Ring puckering of 2,3-dihydrofuran

Let x measure the puckering of the five-membered ring in 2,3-dihydrofuran (SMILES C1=COCC1), as mass-weighted distance from planarity along a relaxed path, in units of 1.4 √u Å. In cm⁻¹, on the whole line,

H = −8.6 d²/dx² + V, V = −441.9x² + 344.4x⁴.

V was fitted to MP2/def2-TZVP energies for |x| ≤ 1.4 (rms error 4 cm⁻¹); the rounded numbers define H. Bound the lowest even and odd levels, E₀ and E₁, and their difference δ. All claims are about this model, not about experiment.

Bounds, including derived ones and any figure marked "at most", are rounded outwards (lower ones down, upper ones up). Widths, ratios and the percentage come from the printed numbers.

V has minima of −141.75 at x = ±0.801, with harmonic quantum 174.4. A tangent to V as a function of x² is an oscillator that lies under it:

V ≈ −145.06 + 5.1312x² + 344.4(x² − 0.649)².

Dropping the last term gives E₀ ≥ −138.5, from −145.06 + √(8.6·5.1312). That falls short of the best upper bound below by 96% of the zero-point energy, 74.18. The tangent at x² = 0.7 gives E₁ ≥ −113.0, from −168.76 + 3√(8.6·40.26).

Bazley and Fox keep part of what was dropped: R² ≥ RPR for any projector P. For that take

V = −1983.744 + 1211.22x² + 344.4(x² − 2.4)².

Its oscillator has states |n⟩ at −1983.744 + 102.061(2n + 1), and R = x² − 2.4 has ⟨n|R|n⟩ = 0.04213(2n + 1) − 2.4 and ⟨n + 2|R|n⟩ = 0.04213√((n + 1)(n + 2)). The rest of V is 344.4R². With P on the first N states of a given parity, only finitely many levels move. For N = 1, R|0⟩ = −2.358|0⟩ + 0.05958|2⟩, so the even block is

[33.0, −48.4; −48.4, −1472.2],

with lowest eigenvalue at least −1474; the first unmoved even level is −1065. The smaller of the two bounds E₀, and is still below the tangent bound. Upper ends in the table are Ritz values in the same N + 1 states.

N | E₀ | E₁ | δ | width/final δ | time
1 | [−1474, −10] | [−1271, 14] | [−1261, 1488] | 290 | 6 ms
2 | [−1068, −39] | [−866, −32] | [−827, 1036] | 200 | 7 ms
4 | [−271, −65] | [−93, −57] | [−28, 214] | 26 | 8 ms
6 | [−67.636, −67.565] | [−58.286, −58.230] | [9.27, 9.41] | 0.015 | 9 ms
8 | [−67.56639, −67.56621] | [−58.231592, −58.231533] | [9.33461, 9.33486] | 2.7×10⁻⁵ | 10 ms
10 | [−67.5662457, −67.5662417] | [−58.23153665, −58.23153631] | [9.3347050, 9.3347094] | 4.7×10⁻⁷ | 10 ms

The two brackets separate at N = 6. At N = 4 the lower bound on E₀ is off by at most 210 and the upper one by at most 2.6. The last row also gives E₂ in [41.887360, 41.887391] and E₃ in [112.89516, 112.89519]. Since E₀ < V(0) = 0, the ground state of 2,3-dihydrofuran dips at planarity; the higher eigenvalues of the last row's matrices show that exactly 2 levels lie below the barrier. The splitting is 279.84 to 279.85 GHz. E₃ − E₂ is 7.6 times δ. The semiclassical estimate 174.4·exp(−1.450)/√(eπ) = 14.0, with the barrier integral at the harmonic level, is 1.50 times δ.

With the same V and other masses, and R chosen afresh for each:

change | kinetic coefficient | N | E₀ | δ | lower end/9.3347050
D for H throughout | 5.99 | 10 | [−76.6239, −76.6238] | [3.9062, 3.9063] | 0.418
T for H throughout | 4.69 | 10 | [−82.6847, −82.6846] | [1.9495, 1.9497] | 0.209

Gaps and ratios use the printed bounds unless stated. Intermediate decimals and uncertified values are each rounded from full precision. The final bounds are the row N = 10, and the worked block is the row N = 1.